Bound states of a network with eleven attractive vertices and four leads

The wires are AC, IL, JK of length 1; AD, CF, FL, HI, HJ, MN of length 2; AB, CE, DG, EH, JN, KM of length 3. Half-infinite leads start at A (two of them), G and L. A continuous ψ has the energy ∫ψ′² + Σαψ(vertex)², with α = −1 at B, D, E, F, G, H, I, K, L, M and N; α = 0 at A, C and J. Count the levels λ = −κ² below the continuum, and bound them.

Bounds on λ and κ are rounded outwards (lower ones down, upper ones up), and for the supersolution κ coth κℓ is rounded down and κ/sinh κℓ up. Percentages and factors come from the printed bounds, and are rounded up.

For given vertex values, named after the vertices, the least energy is approached with ψ linear on the wires and nearly constant on the leads:

11A²/6 − 2B²/3 + 11C²/6 − D²/6 − E²/3 − 2G²/3 + H²/3 + I²/2 + 11J²/6 + K²/3 + L²/2 − M²/6 − N²/6 − 2AB/3 − 2AC − AD − 2CE/3 − CF − 2DG/3 − 2EH/3 − FL − HI − HJ − 2IL − 2JK − 2JN/3 − 2KM/3 − MN
= −(2/3)(B + A/2)² − (2/3)(G + D/2)² + 2(A − C/2 − D/4)² − (1/8)(D + 2C)² + (11/6)(C − 2E/11 − 3F/11)² − (13/33)(E + 3F/13 + 11H/13)² − (3/26)(F − 2H/3 + 13L/3)² + (1/2)(I − H − 2L)² + (2/3)(L − 2H)² − (5/2)(H + J/5)² + (29/15)(J − 15K/29 − 5N/29)² − (16/87)(K + 29M/16 + 15N/16)² + (7/16)(M − 3N/7)² − (1/7)N².

With eight negative squares, there are exactly eight negative levels.

Cutting every wire at its midpoint lowers all levels, and forcing ψ = 0 at a vertex's neighbours raises the lowest. Either way, each attractive vertex is left at the centre of a star, whose κ solves one equation.

vertex | cut star | pinned star
B | κ[tanh(3κ/2)] = 1, κ ≤ 1.082 | κ[coth(3κ)] = 1, κ ≥ 0.994
D, M, N | κ[tanh(κ) + tanh(3κ/2)] = 1, κ ≤ 0.714 | κ[coth(2κ) + coth(3κ)] = 1, κ ≥ 0.323
E | κ[2 tanh(3κ/2)] = 1, κ ≤ 0.661 | κ[2 coth(3κ)] = 1, κ ≥ 0.429
F | κ[2 tanh(κ)] = 1, κ ≤ 0.772 | unbound: Σ1/ℓ = 1 ≥ 1
G | κ[1 + tanh(3κ/2)] = 1, κ ≤ 0.587 | κ[1 + coth(3κ)] = 1, κ ≥ 0.47
H | κ[2 tanh(κ) + tanh(3κ/2)] = 1, κ ≤ 0.576 | unbound: Σ1/ℓ = 4/3 ≥ 1
I | κ[tanh(κ/2) + tanh(κ)] = 1, κ ≤ 0.888 | unbound: Σ1/ℓ = 3/2 ≥ 1
K | κ[tanh(κ/2) + tanh(3κ/2)] = 1, κ ≤ 0.816 | unbound: Σ1/ℓ = 4/3 ≥ 1
L | κ[1 + tanh(κ/2) + tanh(κ)] = 1, κ ≤ 0.562 | unbound: Σ1/ℓ = 3/2 ≥ 1

So −1.18 ≤ λ₁ ≤ −0.988.

For given vertex values, the least energy plus κ²∫ψ² is a quadratic form. Its matrix Q has the diagonal α + κ×(leads) + Σκ coth κℓ and the off-diagonals −κ/sinh κℓ. At κ = 1, (κ coth κℓ, κ/sinh κℓ) is (1.313, 0.851) for ℓ = 1; (1.037, 0.276) for ℓ = 2; (1.004, 0.100) for ℓ = 3. Rounded down and applied to (2, 50, 1, 1, 1, 1, 1, 1, 1, 1, 1, 1, 1, 1), Q gives

A: 5.354×2 − 0.100×50 − 0.851×1 − 0.276×1 = 4.581
B: 0.004×50 − 0.100×2 = 0
C: 3.354×1 − 0.851×2 − 0.100×1 − 0.276×1 = 1.276
D: 1.041×1 − 0.276×2 − 0.100×1 = 0.389
E: 1.008×1 − 0.100×(1 + 1) = 0.808
F: 1.074×1 − 0.276×(1 + 1) = 0.522
G: 1.004×1 − 0.100×1 = 0.904
H: 2.078×1 − 0.100×1 − 0.276×(1 + 1) = 1.426
I: 1.350×1 − 0.276×1 − 0.851×1 = 0.223
J: 3.354×1 − 0.276×1 − 0.851×1 − 0.100×1 = 2.127
K: 1.317×1 − 0.851×1 − 0.100×1 = 0.366
L: 2.350×1 − 0.276×1 − 0.851×1 = 1.223
M: 1.041×1 − 0.100×1 − 0.276×1 = 0.665
N: 1.041×1 − 0.100×1 − 0.276×1 = 0.665

Such a positive vector with no negative row (a supersolution) makes Q positive semidefinite, so λ₁ ≥ −1. In general Q has one negative pivot for each level below −κ². Take the pivots from A to N.

At κ = 0.997 they are 5.34, 0.00016, 1.58, 0.642, 0.996, 1.00, 0.983, 2.06, 1.31, 3.31, 1.09, 1.71, 1.03, 0.957, and at 0.996 the negative one is B's −0.00083, so −0.9941 ≤ λ₁ ≤ −0.9920.
At κ = 0.667 they are 3.94, −0.317, 2.39, 0.420, 0.369, 0.470, 0.278, 1.13, 0.785, 2.46, 0.484, 0.147, 0.385, 0.0021, and at 0.666 the negative ones are B's −0.32 and N's −0.0041, so −0.4449 ≤ λ₂ ≤ −0.4435.
At κ = 0.644 they are 3.84, −0.338, 2.34, 0.381, 0.328, 0.433, 0.220, 1.06, 0.745, 2.39, 0.441, −0.024, 0.378, 0.034, and at 0.643 the negative ones are B's −0.34, L's −0.032 and N's −0.0030, so −0.4148 ≤ λ₃ ≤ −0.4134.
At κ = 0.57 they are 3.55, −0.404, 2.17, 0.258, 0.196, 0.314, 0.0013, 0.666, 0.558, 2.06, 0.278, −2.38, 0.167, −1.03, and at 0.569 the negative ones are B's −0.41, G's −0.0021, L's −0.35 and N's −0.96, so −0.3249 ≤ λ₄ ≤ −0.3237.
At κ = 0.479 they are 3.21, −0.482, 1.98, 0.117, 0.041, 0.112, −0.590, −1.17, 0.879, 2.39, 0.223, −0.098, 0.335, 0.060, and at 0.478 the negative ones are B's −0.48, G's −0.61, H's −1.3, L's −0.13 and N's −0.31, so −0.22945 ≤ λ₅ ≤ −0.22848.
At κ = 0.327 they are 2.69, −0.596, 1.70, −0.089, −0.172, 0.057, 0.514, 0.605, 0.246, 1.16, −0.365, −6.04, 0.364, 0.0031, and at 0.326 the negative ones are B's −0.60, D's −0.090, E's −0.17, K's −0.41, L's −6.2 and N's −0.015, so −0.10693 ≤ λ₆ ≤ −0.10627.
At κ = 0.196 they are 2.30, −0.672, 1.51, −0.226, −0.316, −0.063, 0.099, 0.841, 0.256, 1.31, −0.367, −2.85, 0.556, 0.0012, and at 0.195 the negative ones are B's −0.67, D's −0.23, E's −0.32, F's −0.064, K's −0.37, L's −2.9 and N's −0.0061, so −0.03842 ≤ λ₇ ≤ −0.03802.
At κ = 0.11 they are 2.08, −0.706, 1.41, −0.291, −0.376, −0.110, −0.121, 0.717, 0.169, 0.819, −0.867, −2.17, 0.795, 0.0020, and at 0.109 the negative ones are B's −0.71, D's −0.29, E's −0.38, F's −0.11, G's −0.12, K's −0.88, L's −2.2 and N's −0.00088, so −0.01210 ≤ λ₈ ≤ −0.01188.

Against those upper bounds, κ² of the deepest cut stars overstates the binding energies by at most 19%, 78%, 62%, 85%, a factor of 2.3, a factor of 4.8, a factor of 14 and a factor of 37, and the supersolution, with κ set just above the numerical ground state's, overstates the first by at most 0.81%.

With R the inverse of the zero-energy form's matrix, changing one α by −1/Rᵥᵥ makes that form singular, and a level passes through zero.

vertex | α | Rᵥᵥ | the count becomes
A | 0 | 0 | 8 for every α
B | −1 | −3/2 | 7 for α ≥ −1/3
C | 0 | −1/2 | 7 for α ≥ 2
D | −1 | −10 | 7 for α ≥ −9/10 ≈ −0.900
E | −1 | −2 | 7 for α ≥ −1/2
F | −1 | −25/2 | 7 for α ≥ −23/25 ≈ −0.920
G | −1 | −4 | 7 for α ≥ −3/4
H | −1 | −1/2 | 7 for α ≥ 1
I | −1 | −9/2 | 7 for α ≥ −7/9 ≈ −0.778
J | 0 | −5/2 | 7 for α ≥ 2/5
K | −1 | −37/2 | 7 for α ≥ −35/37 ≈ −0.946
L | −1 | −1/2 | 7 for α ≥ 1
M | −1 | 1 | 9 for α < −2
N | −1 | −7 | 7 for α ≥ −6/7 ≈ −0.857